Testing nine moments of four fermion modes

The c are fermion operators, and n = c†c. Does any state have these means?
  (a) ⟨n₁⟩ = 0.15, ⟨n₃⟩ = 0.1, ⟨n₄⟩ = 0.85, ⟨n₁n₂⟩ = 0.05, ⟨n₁n₃⟩ = 0.05, ⟨n₁n₄⟩ = 0.05, ⟨n₃n₄⟩ = 0, ⟨n₃c†₁c₂⟩ = 0.05, ⟨n₄c†₁c₂⟩ = 0.2
  (b) ⟨n₁⟩ = 0.85, ⟨n₃⟩ = 0.05, ⟨n₄⟩ = 0.3, ⟨n₁n₂⟩ = 0.8, ⟨n₁n₃⟩ = 0.05, ⟨n₁n₄⟩ = 0, ⟨n₃n₄⟩ = 0.05, ⟨n₃c†₁c₂⟩ = −0.05, ⟨n₄c†₁c₂⟩ = 0.1
  (c) ⟨n₁⟩ = 0.8, ⟨n₃⟩ = 0.1, ⟨n₄⟩ = 0.2, ⟨n₁n₂⟩ = 0.3, ⟨n₁n₃⟩ = 0.1, ⟨n₁n₄⟩ = 0, ⟨n₃n₄⟩ = 0, ⟨n₃c†₁c₂⟩ = 0.1, ⟨n₄c†₁c₂⟩ = −0.3
  (d) ⟨n₁⟩ = 0.54, ⟨n₃⟩ = 0.34, ⟨n₄⟩ = 0.96, ⟨n₁n₂⟩ = 0.44, ⟨n₁n₃⟩ = 0.34, ⟨n₁n₄⟩ = 0.16, ⟨n₃n₄⟩ = 0.34, ⟨n₃c†₁c₂⟩ = 0.08, ⟨n₄c†₁c₂⟩ = −0.14

(a) For A = x₁·n₁ + x₂·c†₂c₁ + x₃·n₃ + x₄·n₄ with real x, every state has ⟨A†A⟩ = xᵀMx ≥ 0 (the G condition). Here Mᵢⱼ is the real part of ⟨Oᵢ†Oⱼ⟩, for the operators O in A. The given means are real, so the adjoint of each operator has the same mean:
  M₁₁ = ⟨n₁⟩; M₁₂ = 0; M₁₃ = ⟨n₁n₃⟩; M₁₄ = ⟨n₁n₄⟩
  M₂₂ = ⟨n₁⟩ − ⟨n₁n₂⟩; M₂₃ = ⟨n₃c†₁c₂⟩; M₂₄ = ⟨n₄c†₁c₂⟩
  M₃₃ = ⟨n₃⟩; M₃₄ = ⟨n₃n₄⟩
  M₄₄ = ⟨n₄⟩
With the given numbers, M = [[0.15, 0, 0.05, 0.05], [0, 0.1, 0.05, 0.2], [0.05, 0.05, 0.1, 0], [0.05, 0.2, 0, 0.85]]. No principal 2 × 2 minor is negative. Completing squares,
  20xᵀMx = (1/2)(2x₂ + x₃ + 4x₄)² + (1/3)(3x₁ + x₃ + x₄)² + (7/6)(x₃ − 2x₄)² + 4x₄².

No square has a negative coefficient, which proves nothing by itself. But the means are those of |1100⟩ + |1010⟩ + |1001⟩ + |0110⟩ + 4|0101⟩ (created in the order of the modes), of squared norm 20.

(b) With the given numbers, M = [[0.85, 0, 0.05, 0], [0, 0.05, −0.05, 0.1], [0.05, −0.05, 0.05, 0.05], [0, 0.1, 0.05, 0.3]]. Completing squares,
  20xᵀMx = (1/17)(17x₁ + x₃)² + (x₂ − x₃ + 2x₄)² + (1/2)(3x₃ + 2x₄)² − (155/34)x₃².

The squared forms are independent, so a negative coefficient makes xᵀMx negative for some x, and no state has these means. For example, A = n₃ − n₄ + 2c†₂c₁ demands 4⟨n₁⟩ + ⟨n₃⟩ + ⟨n₄⟩ − 4⟨n₁n₂⟩ − 2⟨n₃n₄⟩ + 4⟨n₃c†₁c₂⟩ − 4⟨n₄c†₁c₂⟩ ≥ 0, but 4·0.85 + 0.05 + 0.3 − 4·0.8 − 2·0.05 + 4·(−0.05) − 4·0.1 = −0.15.

(c) With the given numbers, M = [[0.8, 0, 0.1, 0], [0, 0.5, 0.1, −0.3], [0.1, 0.1, 0.1, 0], [0, −0.3, 0, 0.2]]. Completing squares,
  10xᵀMx = (1/2)(−3x₂ + 2x₄)² + (1/2)(x₂ + 2x₃)² + (1/8)(8x₁ + x₃)² − (9/8)x₃².

No state has these means: A = −2n₃ + 3n₄ + 2c†₂c₁ demands 4⟨n₁⟩ + 4⟨n₃⟩ + 9⟨n₄⟩ − 4⟨n₁n₂⟩ − 12⟨n₃n₄⟩ − 8⟨n₃c†₁c₂⟩ + 12⟨n₄c†₁c₂⟩ ≥ 0, but 4·0.8 + 4·0.1 + 9·0.2 − 4·0.3 − 8·0.1 + 12·(−0.3) = −0.2.

(d) With the given numbers, M = [[0.54, 0, 0.34, 0.16], [0, 0.1, 0.08, −0.14], [0.34, 0.08, 0.34, 0.34], [0.16, −0.14, 0.34, 0.96]]. Completing squares,
  50xᵀMx = (1/5)(5x₂ + 4x₃ − 7x₄)² + (1/27)(27x₁ + 17x₃ + 8x₄)² + (1/56430)(418x₃ + 2371x₄)² − (26665/418)x₄².

No state has these means: A = n₁ − 2n₃ + n₄ + c†₂c₁ demands 2⟨n₁⟩ + 4⟨n₃⟩ + ⟨n₄⟩ − ⟨n₁n₂⟩ − 4⟨n₁n₃⟩ + 2⟨n₁n₄⟩ − 4⟨n₃n₄⟩ − 4⟨n₃c†₁c₂⟩ + 2⟨n₄c†₁c₂⟩ ≥ 0, but 2·0.54 + 4·0.34 + 0.96 − 0.44 − 4·0.34 + 2·0.16 − 4·0.34 − 4·0.08 + 2·(−0.14) = −0.04.